A Delsarte–Yudin test of the harmonic frame {0, 1, 2, 4, 7, 13} modulo 20 as a ground state of 1/r⁶ on ℂP⁵

N = 20 pure states of a system with 6 levels act as classical particles. Unit vectors x and y have the distance r = √(1 − |⟨x,y⟩|²). The energy E sums 1/r⁶ over all 190 pairs, and E₀ is its minimum. The candidate is the states with amplitudes ω^(ja)/√6, where ω = exp(2πi/20), a runs over 0, 1, 2, 4, 7, 13, and j = 0, …, 19.

Bounds are rounded outwards (lower ones down, upper ones up). Unlike other decimals, differences from a bound (also as percentages) use its printed value, and shares of the slack are rounded so that they add up.

Among the a, the differences 1, 2, …, 10 modulo 20 occur 2, 2, 2, 1, 1, 2, 2, 1, 2, 0 times. So |Σ ω^(ja)|² = 7, 5, 7, 1, 2, 5, 7, 1, 7, 0 for j = 1, …, 10, and dividing by 36 gives the squared overlaps.

With t = |⟨x,y⟩|², a pair has f(t) = 1/(1 − t)³. The zonal polynomials of ℂP⁵ are P₁ = (6t − 1)/5, P₂ = (28t² − 14t + 1)/15, P₃ = (120t³ − 108t² + 24t − 1)/35, … Decimals are calculated from unrounded values, and then rounded.
t | partners n | f | P₁ | P₂ | P₃
0 | 1 | 1 | −1/5 | 1/15 | −1/35
1/36 | 4 | 46656/42875 | −1/6 | 41/972 | −23/1944
1/18 | 2 | 5832/4913 | −2/15 | 5/243 | 1/1701
5/36 | 4 | 46656/29791 | −1/30 | −131/4860 | 1111/68040
7/36 | 8 | 46656/24389 | 1/30 | −43/972 | 181/13608
So E/N = ½ Σ n f = 14.6476. The candidate's structure factors S_k = 1 + Σ n P_k are S₁ = 0, S₂ = 22/27, S₃ = 622/567, so it's a 1-design. Any configuration's S_k are sums of squares, and for h = Σ c_k P_k,
2E/N = 20c₀ − h(1) + Σ n (f − h) + Σ_(k≥1) c_k S_k.
A bound needs h ≤ f and c₁, c₂, … ≥ 0.

With S₁ = 0 the 19 partners have the mean t = 7/57, so Jensen's inequality suggests a tangent there. At t = 7/57, f = 185193/125000 and f′ = 5.06688, so the tangent is h = 1.70378 + 4.2224 P₁. The slack f − h = (3249/6250000)(t − 7/57)²(17947 − 25194t + 9747t²)/(1 − t)³ is nonnegative on [0, 1). Hence E₀/N ≥ (20c₀ − h(1))/2 ≈ (20 × 1.70378 − 185193/31250)/2, and
14.074 ≤ E₀/N ≤ 14.648.

These bounds differ by 0.574, which is 6.3% of the 9.10 saved over random positions. Of the slack, 12.3% comes from t = 0, 30.7% from t = 1/36, 8.1% from t = 1/18, 1.1% from t = 5/36 and 47.8% from t = 7/36. The candidate is not a ground state: numerical descent reaches a verified E/N ≤ 14.077, which is below the candidate's E/N by 0.571, or 99% of the gap. So 14.074 ≤ E₀/N ≤ 14.077.